The form factor and mean inverse square radius of a quark pair in the Cornell potential, for l = 3

One particle moves in the 3D continuum with H = −½∇² + V, where V = −1/r + r. Its lowest state with angular momentum l = 3 is ψ, with energy E₀. Enclose the form factor F = ⟨sin(qr)/(qr)⟩ at q = 1/2 and the mean inverse square radius ⟨1/r²⟩, using trial functions that are r³ exp(−κr) times a polynomial of n terms. Bounds are rounded outwards. Widths are taken from the printed bounds; other table entries, intermediate steps and diagnostics use unrounded values.

The bound τ is rounded up, except where it multiplies another number. The table's energies E and the margin after “within” are rounded up too.

As r is convex in 1/r, it lies above its tangent at r = 8/3, 16/3 − 64/(9r). So V ≥ 16/3 − 73/(9r), and the second l = 3 level is at least β = 16/3 − (73/9)²/50 = 16271/4050 ≈ 4.017.

Take the radial trial function φ = g = r³ exp(−5r/3). Averages over the density g²r² are [rᵏ] = (k + 8)!/(40320×(10/3)ᵏ). Hφ = hg, with h = 17/(3r) − 25/18 + r. So E = [h] = 85/36 − 25/18 + 27/10 = 661/180 ≈ 3.6722, and [h²] = 7225/1134 − 2125/324 + 4297/324 − 15/2 + 81/10 = 77537/5670 ≈ 13.6750, which before rounding leaves the variance σ² ≈ 0.18974. By Temple and Eckart, φ's angle to ψ has tan θ ≤ τ = σ/(β − E) = 0.43559/0.34531 ≈ 1.27.

Expanding ⟨ψ|A|φ⟩ about either state shows that their means differ by at most τ(Δ + Δ_ψ), where Δ and Δ_ψ are the standard deviations of A in φ and ψ. For A = sin(r/2)/(r/2), φ has ⟨A⟩ ≈ 0.7081 and ⟨A²⟩ ≈ 0.52959, so Δ = 0.1680. The gap limits ψ's spread: Aψ's excited part has the energy ½⟨A′²⟩, so Δ_ψ² ≤ ⟨A′²⟩/(2(β − E)) ≤ 0.3009², as |A′| ≤ 1/4. So ⟨A⟩ ≤ 0.7081 + 1.261×(0.1680 + 0.3009) ≈ 1.300, and likewise ⟨A⟩ ≥ 0.116. Trivially, also ⟨A⟩ ≤ 1.

For A = 1/r², Hardy's inequality for l = 3 gives A ≤ 8T/49. For l = 3, the kinetic energy T obeys T/2 − 1/r ≥ −1/16, so T ≤ 2(H + 1/16). The error δ = φ − ψ cos θ has ‖δ‖² ≤ τ²/(1 + τ²) = 0.6141 and, by Temple, ⟨δ|H − E₀|δ⟩ = E − E₀ ≤ σ²/(β − E) = 0.54948. So ⟨δ|T|δ⟩ ≤ 2(0.549 + 0.614×3.735) ≈ 5.69. In φ, ⟨A⟩ = 25/126 ≈ 0.1984, and since √⟨A⟩ is a norm, cos θ √⟨A⟩ in ψ is within 0.964 of 0.4454. That gives [0.00, 5.15].

Each row takes the round κ with the least τ, in a range set by a numerical estimate of ⟨r⟩, with round coefficients up to n = 2 and Ritz vectors beyond, all evaluated in exact rationals. The times leave out the search:
n | κ | ms | E | σ | τ | F in φ | in ψ | ⟨1/r²⟩ in φ | in ψ
1 | 5/3 | 0.4 | 3.67223 | 0.436 | 1.27 | 0.7081 | [0.11, 1.00] | 0.1984 | [0.00, 5.15]
2 | 9/4 | 0.5 | 3.61052 | 0.221 | 0.543 | 0.7439 | [0.521, 0.967] | 0.2064 | [0.00, 1.33]
3 | 5/2 | 1 | 3.60298 | 0.133 | 0.321 | 0.7354 | [0.605, 0.866] | 0.1950 | [0.007, 0.698]
4 | 9/4 | 2 | 3.59691 | 0.0597 | 0.142 | 0.7418 | [0.685, 0.798] | 0.1958 | [0.078, 0.374]
6 | 7/3 | 3 | 3.59631 | 0.0139 | 0.0330 | 0.7425 | [0.729, 0.756] | 0.1958 | [0.163, 0.232]
8 | 7/2 | 5 | 3.59628 | 0.00364 | 0.00864 | 0.7425 | [0.7391, 0.7460] | 0.1958 | [0.187, 0.205]
12 | 3 | 7 | 3.59628 | 5.41×10⁻⁵ | 0.000129 | 0.74254 | [0.74249, 0.74260] | 0.19576 | [0.19562, 0.19590]

The last intervals are 0.015% and 0.14% of their middles wide. Finite differences (uncertified) give F = 0.7425 and ⟨1/r²⟩ = 0.1958, and the rest of the spectrum from 4.66, so β keeps 40% of the gap. The worked φ's true tan θ is 0.20, against 1.3. For F, the true Δ_ψ is 0.119, against the last row's bound of 0.273.